Bounds on ground-state correlations in the Kondo lattice model on the triangular lattice at n = 1

Spin-½ electrons move on an infinite two-dimensional lattice. Each site i also has a localized spin ½, labelled i′. The bond vectors, in the lattice basis, are (1,0), (0,1), (1,1). Each site has six bonds.

  H = −Σ_bonds t T_ij + Σ_sites J_K S_i·S_i′,

with T_ij = Σ_σ (c†_iσ c_jσ + h.c.), n_i = n_i↑ + n_i↓ and S_i the spin at i. Here t = 1 and J_K = 3. There is n = 1 electron per site, and e is the ground-state energy per site. What can be proved about ⟨S(00)·S(00′)⟩ and ⟨d(00)⟩, with d_i = n_i↑ n_i↓, and about other local means, in any ground state averaged over the translations and point symmetries of H? Sites are named by position, so 10 is the site at (1,0).

Bounds and proved ranges are rounded outwards (lower ends down, upper ends up), and a tiny safety margin can shift even round values. Percentages and ratios come from the printed numbers.

Averaging also over spin rotations changes none of the means bounded here. The state's expectation values (moments) have the given density, and obey four more kinds of constraint. Minimizing and maximizing a mean over all symmetric moments that do so is a semidefinite program, whose dual certifies the range.

Positivity: ⟨O†O⟩ ≥ 0 for every O on one bond, and for all linear combinations of the following. Operators are taken from windows: those of radius 0 to 3, counted in bonds, around the sites 00 01 hold 2, 10, 24 and 44 sites. The largest supplies c_i; {b_i, S_i′ c_i}. That of radius 0 supplies S_i; {n_i, n_i², S_i S_i′}; c_i c_i; c†_i c_j; c_i c_j; ñ_i c_j; S_i c_j; c†_i c_j c_j; S_i S_j; S_i b_j. Here a pair i, j is a bond; ñ_i = n_i − 1; b_iσ = (2n_i,−σ − 1)c_iσ. Adjoints and all spin components are included, and an index may be primed. These involve 684 moments and give e ≥ −2.985.

Energy: a ground state lies below every trial state. Uncorrelated sites, filled at random so as to minimize just the on-site terms, have energy −2.25. A Fermi sea among frozen local spins (hardly any net spin) gives e ≤ −2.103. Separate strips holding 11/15 of the bonds, in matrix-product states of bond dimension 120, give e ≤ −2.717. So the moments' energy is held below −2.717.

Stationarity: ⟨[H, O]⟩ = 0 for every number-conserving O. A search among O of low degree gave seven independent equations with no new moments, raising the bound to −2.982.

Stability: the state is a ground state of H − μN for some chemical potential μ, so ⟨O†[H − μN, O]⟩ ≥ 0. This is imposed for linear combinations of one-site operators from the window of radius 0. Since μ is unknown, they have to conserve N. For Hermitian O it is the sum rule ⟨[O, [H, O]]⟩ ≥ 0, and with X_ij = Σ_σ (c†_iσ c_jσ + h.c.) n_i,−σ:
  O = n(00) gives 6⟨T(00,01)⟩ ≥ 0;
  O = d(00) gives 6⟨X(00,01)⟩ ≥ 0;
  O = Sᶻ(00) gives −2⟨S(00)·S(00′)⟩ + 1.5⟨T(00,01)⟩ ≥ 0.

The table has the proved ranges as constraints are added, and then as some are weakened again.
constraints | ⟨S(00)·S(00′)⟩ | ⟨d(00)⟩ | seconds
single bonds and energy | −0.746 to 0.221 | 0.002 to 0.473 | 0.1
positivity and energy | −0.718 to −0.296 | 0.013 to 0.224 | 11
+ stationarity | −0.676 to −0.309 | 0.025 to 0.216 | 11
+ stability | −0.672 to −0.309 | 0.026 to 0.216 | 10
all four, with the mean-field ceiling −2.103 | −0.674 to −0.074 | 0.022 to 0.359 | 9
no energy ceiling | −0.674 to 0.001 | 0.022 to 0.501 | 9
no energy ceiling and no stability | −0.679 to 0.250 | 0.000 to 0.501 | 7
For ⟨S(00)·S(00′)⟩, stationarity narrows the range by 13%, and stability then narrows it by 1.1%. With no ceiling it is 1.9 times as wide, and there stability cuts 27% of the range. For ⟨d(00)⟩, stationarity narrows the range by 9.5%. With no ceiling it is 2.5 times as wide.

With all constraints, and P_ij = c†_i↑ c†_i↓ c_j↓ c_j↑ + h.c., the proved ranges are these, beside uncertified values.
mean | bonds apart | proved range | best trial state | mean field
⟨d(00)⟩ | 0 | 0.026 to 0.216 | 0.079 | 0.221
⟨T(00,01)⟩ | 1 | 0.234 to 0.596 | 0.293 | 0.616
⟨S(00)·S(00′)⟩ | 0 | −0.672 to −0.309 | −0.613 | −0.085
⟨S(00′)·S(01′)⟩ | 1 | −0.504 to 0.215 | −0.044 | −0.083
⟨S(00)·S(01)⟩ | 1 | −0.231 to 0.111 | −0.021 | −0.045
⟨n(00) n(01)⟩ | 1 | 0.755 to 1.167 | 0.976 | 0.951
⟨P(00,01)⟩ | 1 | −0.148 to 0.214 | 0.021 | 0.046

The sign of the spin correlation is antiferromagnetic for ⟨S(00)·S(00′)⟩, and left open for ⟨S(00′)·S(01′)⟩ and ⟨S(00)·S(01)⟩. The ranges exclude the mean-field value of ⟨d(00)⟩, ⟨T(00,01)⟩ and ⟨S(00)·S(00′)⟩. The energy itself is known to 57% of the 0.467 gained over the uncorrelated sites: −2.982 ≤ e ≤ −2.717.